Testing seven moments of two qubits

X, Y, Z are Pauli matrices. Does any state have these means?
  (a) ⟨X₁⟩ = 0.1, ⟨Z₁⟩ = −0.6, ⟨Z₂⟩ = −0.1, ⟨X₁Z₂⟩ = 0.8, ⟨Y₁Y₂⟩ = 0.8, ⟨Z₁X₂⟩ = 1, ⟨Z₁Z₂⟩ = 0
  (b) ⟨X₁⟩ = −0.6, ⟨Z₁⟩ = −0.5, ⟨Z₂⟩ = 0.3, ⟨X₁Z₂⟩ = −0.2, ⟨Y₁Y₂⟩ = 0.2, ⟨Z₁X₂⟩ = 0.8, ⟨Z₁Z₂⟩ = 0
  (c) ⟨X₁⟩ = 0, ⟨Z₁⟩ = 0, ⟨Z₂⟩ = 0.1, ⟨X₁Z₂⟩ = −0.5, ⟨Y₁Y₂⟩ = −1, ⟨Z₁X₂⟩ = 0.6, ⟨Z₁Z₂⟩ = 0.8
  (d) ⟨X₁⟩ = 0.8, ⟨Z₁⟩ = 0, ⟨Z₂⟩ = −0.8, ⟨X₁Z₂⟩ = −1, ⟨Y₁Y₂⟩ = −0.6, ⟨Z₁X₂⟩ = 0.6, ⟨Z₁Z₂⟩ = 0

(a) For A = x₁ + x₂·X₁ + x₃·iY₁X₂ + x₄·Z₂ + x₅·Z₁Z₂ with real x, every state has ⟨A†A⟩ = xᵀMx ≥ 0. Here Mᵢⱼ is the real part of ⟨Oᵢ†Oⱼ⟩, for the operators O in A:
  M₁₁ = 1; M₁₂ = ⟨X₁⟩; M₁₃ = 0; M₁₄ = ⟨Z₂⟩; M₁₅ = ⟨Z₁Z₂⟩
  M₂₂ = 1; M₂₃ = −⟨Z₁X₂⟩; M₂₄ = ⟨X₁Z₂⟩; M₂₅ = 0
  M₃₃ = 1; M₃₄ = −⟨Y₁Y₂⟩; M₃₅ = 0
  M₄₄ = 1; M₄₅ = ⟨Z₁⟩
  M₅₅ = 1
With the given numbers, M = [[1, 0.1, 0, −0.1, 0], [0.1, 1, −1, 0.8, 0], [0, −1, 1, −0.8, 0], [−0.1, 0.8, −0.8, 1, −0.6], [0, 0, 0, −0.6, 1]]. No principal 2 × 2 minor is negative. Completing squares,
  10xᵀMx = (2/5)(−3x₄ + 5x₅)² + (2/5)(−5x₂ + 5x₃ − 4x₄)² + (1/10)(10x₁ + x₂ − x₄)² − (1/10)(x₂ − x₄)².

The squared forms are independent, so a negative coefficient makes xᵀMx negative for some x, and no state has these means. For example, A = 1 − 4X₁ − iY₁X₂ + 4Z₂ + 2Z₁Z₂ demands 38 − 8⟨X₁⟩ + 8⟨Z₂⟩ + 4⟨Z₁Z₂⟩ − 8⟨Z₁X₂⟩ − 32⟨X₁Z₂⟩ + 8⟨Y₁Y₂⟩ + 16⟨Z₁⟩ ≥ 0, but 38 − 8·0.1 + 8·(−0.1) − 8 − 32·0.8 + 8·0.8 + 16·(−0.6) = −0.4.

(b) With the given numbers, M = [[1, −0.6, 0, 0.3, 0], [−0.6, 1, −0.8, −0.2, 0], [0, −0.8, 1, −0.2, 0], [0.3, −0.2, −0.2, 1, −0.5], [0, 0, 0, −0.5, 1]]. Completing squares,
  10xᵀMx = (5/2)(−x₄ + 2x₅)² + (2/5)(−4x₂ + 5x₃ − x₄)² + (2/5)(−5x₁ + 3x₂ − 3x₄)² + (1/14)(−6x₁ + 7x₄)² − (18/7)x₁².

No state has these means: A = 2 + 4X₁ + 3iY₁X₂ + Z₂ demands 30 + 16⟨X₁⟩ + 4⟨Z₂⟩ − 24⟨Z₁X₂⟩ + 8⟨X₁Z₂⟩ − 6⟨Y₁Y₂⟩ ≥ 0, but 30 + 16·(−0.6) + 4·0.3 − 24·0.8 + 8·(−0.2) − 6·0.2 = −0.4.

(c) With the given numbers, M = [[1, 0, 0, 0.1, 0.8], [0, 1, −0.6, −0.5, 0], [0, −0.6, 1, 1, 0], [0.1, −0.5, 1, 1, 0], [0.8, 0, 0, 0, 1]]. Completing squares,
  10xᵀMx = (2/5)(4x₁ + 5x₅)² + (1/90)(18x₁ + 5x₄)² + (2/5)(−3x₂ + 5x₃ + 5x₄)² + (1/160)(32x₂ + 5x₄)² − (125/288)x₄².

No state has these means: A = 1 + 3iY₁X₂ − 3Z₂ − Z₁Z₂ demands 20 − 6⟨Z₂⟩ − 2⟨Z₁Z₂⟩ + 18⟨Y₁Y₂⟩ + 6⟨Z₁⟩ ≥ 0, but 20 − 6·0.1 − 2·0.8 + 18·(−1) = −0.2.

(d) With the given numbers, M = [[1, 0.8, 0, −0.8, 0], [0.8, 1, −0.6, −1, 0], [0, −0.6, 1, 0.6, 0], [−0.8, −1, 0.6, 1, 0], [0, 0, 0, 0, 1]]. Completing squares,
  5xᵀMx = 5x₅² + (1/5)(5x₁ + 4x₂ − 4x₄)² + (1/5)(3x₂ − 5x₃ − 3x₄)².

No square has a negative coefficient, which proves nothing by itself. But the means are those of |↑↑⟩ + 3|↑↓⟩ − |↓↑⟩ + 3|↓↓⟩ (with Z = 1 on ↑), of squared norm 20.